Bounds on the magnetization curve of the spin-1/2 Heisenberg antiferromagnet on the frustrated bilayer kagome lattice, J = (1/3, 1, 1/3)

Spins 1/2 sit on the infinite frustrated bilayer kagome lattice. Its 2D cell has six sites (A1 to A6), and A3(−1,1) is A3 shifted by (−1,1) cells. Each cell's 27 bonds form three symmetry classes:
class 1, J₁ = 1/3: A1–A3, A1–A3(−1,1), A1–A5, A1–A5(0,1), A2–A4, A2–A4(1,−1), A2–A6, A2–A6(1,0), A3–A5, A3–A5(1,0), A4–A6, A4–A6(0,1) (in a layer, making separate nets)
class 2, J₂ = 1: A1–A4, A2–A3, A5–A6 (rungs, making dimers)
class 3, J₃ = 1/3: A1–A2, A1–A2(−1,1), A1–A6, A1–A6(0,1), A2–A5, A2–A5(1,0), A3–A4, A3–A4(1,−1), A3–A6, A3–A6(1,0), A4–A5, A4–A5(0,1) (diagonals between the layers, making a connected net)
H = Σ J Sᵢ·Sⱼ − h Σ Sᶻᵢ counts each bond once, with ħ = 1. Bound the ground-state energy per site e at every h ≥ 0, and the field h* at which all spins become polarized.

Decimal bounds and ranges are rounded outwards (lower ends down, upper ends up). Gaps come from the rounded bounds.

Let c₁, c₂, c₃ be the mean of ⟨S·S⟩ over each class, and m that of ⟨Sᶻ⟩. Then e = (2/3)c₁ + (1/2)c₂ + (2/3)c₃ − hm. A piece with total spin T has Tᶻ ≤ T, so any rising line under its levels, plotted against T, is an operator inequality in Tᶻ. Averaged over the piece's symmetry copies, it holds for these means in any state. S₁, S₂, … are a piece's spins as listed, and a sum of spins shares its letter with its quantum number.

The bond A1–A3 has levels −3/4, 1/4 at T = 0, 1, so c₁ ≥ max[−3/4, 2m − 3/4].
The bond A1–A4 likewise gives c₂ ≥ max[−3/4, 2m − 3/4].
The bond A1–A2 likewise gives c₃ ≥ max[−3/4, 2m − 3/4].
(a) On the 5-site simplex {A1, A2, A4, A5, A6}, T = S₁+…+S₅ gives (the sum of all pairs' products among S₁, S₂, S₃, S₄, S₅) = (1/2)T(T+1) − 15/8. Its lowest level for each T is −3/2, 0, 5/2 at T = 1/2, 3/2, 5/2, and Tᶻ averages to 5m. So
  4c₁ + 2c₂ + 4c₃ ≥ max[−3/2, (15/2)m − 9/4, (25/2)m − 15/4].

Minimizing e under these, with c₁ ≤ 1/4, c₂ ≤ 1/4, c₃ ≤ 1/4 and |m| ≤ 1/2, gives a broken line:
h | optimal c₁, c₂, c₃ | optimal m | e ≥
0 to 1/3 | 1/4, −3/4, −1/4 | 0 | −3/8
1/3 to 19/12 | 1/4, −11/20, −7/20 | 1/10 | −41/120 − (1/10)h
19/12 to 29/12 | 9/40, −3/20, −3/20 | 3/10 | −1/40 − (3/10)h
above 29/12 | 1/4, 1/4, 1/4 | 1/2 | 11/24 − (1/2)h
As e is concave in h, and its slope is at least −1/2, only the corners need proof, each by a positive combination of the inequalities:
  h = 0: e = (1/6)c₂ + (1/3)(2c₁ + c₂ + 2c₃) ≥ −1/8 − 1/4 = −3/8
  h = 1/3: e = (1/6)(c₂ − 2m) + (1/3)(2c₁ + c₂ + 2c₃) ≥ −1/8 − 1/4 = −3/8
  h = 19/12: e = (1/6)(c₂ − 2m) + (1/12)(8c₁ + 4c₂ + 8c₃ − 15m) ≥ −1/8 − 3/8 = −1/2
  h = 29/12: e = (1/6)(c₂ − 2m) + (1/12)(8c₁ + 4c₂ + 8c₃ − 25m) ≥ −1/8 − 5/8 = −3/4

Trial states give upper bounds. In the cone state the spins have azimuth 0° at A1, 0° at A2, 180° at A3, 180° at A4, 0° at A5, 180° at A6 in every cell, and one polar angle θ. So e ≤ −(1/8) sin²θ + (11/24) cos²θ − (1/2)h cos θ, which is least at cos θ = (3/7)h, up to 1.
State 1 has each class-2 bond at its lowest level with T = Tᶻ = 0: c₁ = 0, c₂ = −3/4, c₃ = 0 and m = 0, so e ≤ −3/8.
State 2 has all spins up: c₁ = 1/4, c₂ = 1/4, c₃ = 1/4 and m = 1/2, so e ≤ 11/24 − (1/2)h.

The pieces are added one at a time below. Gaps are relative to 0.375, the size of the trial energy at h = 0. The last column is what the inequalities allow once e is at most the trial energy, before that is rounded.
h | e ≥ from bonds | with (a) | e ≤ | gap | m over its saturated value
0 | −1.375 | −0.375 | −0.375 (state 1) | 0% | ≤ 0.00
0.5 | −1.375 | −0.392 | −0.375 (state 1) | 4.5% | ≤ 0.24
1 | −1.375 | −0.442 | −0.375 (state 1) | 18% | ≤ 0.43
1.5 | −1.375 | −0.492 | −0.375 (state 1) | 31% | ≤ 0.82
2 | −1.375 | −0.625 | −0.553 (cone) | 19% | 0.25 to 0.95

For 0 < h < 1/3 the lower bound meets state 1, which proves a magnetization plateau at m = 0. Above h = 29/12 the lower bound equals the polarized state's energy, so h* ≤ 29/12. The cone is lower than that state up to h = 7/3. So 2.333 ≤ h* ≤ 2.417.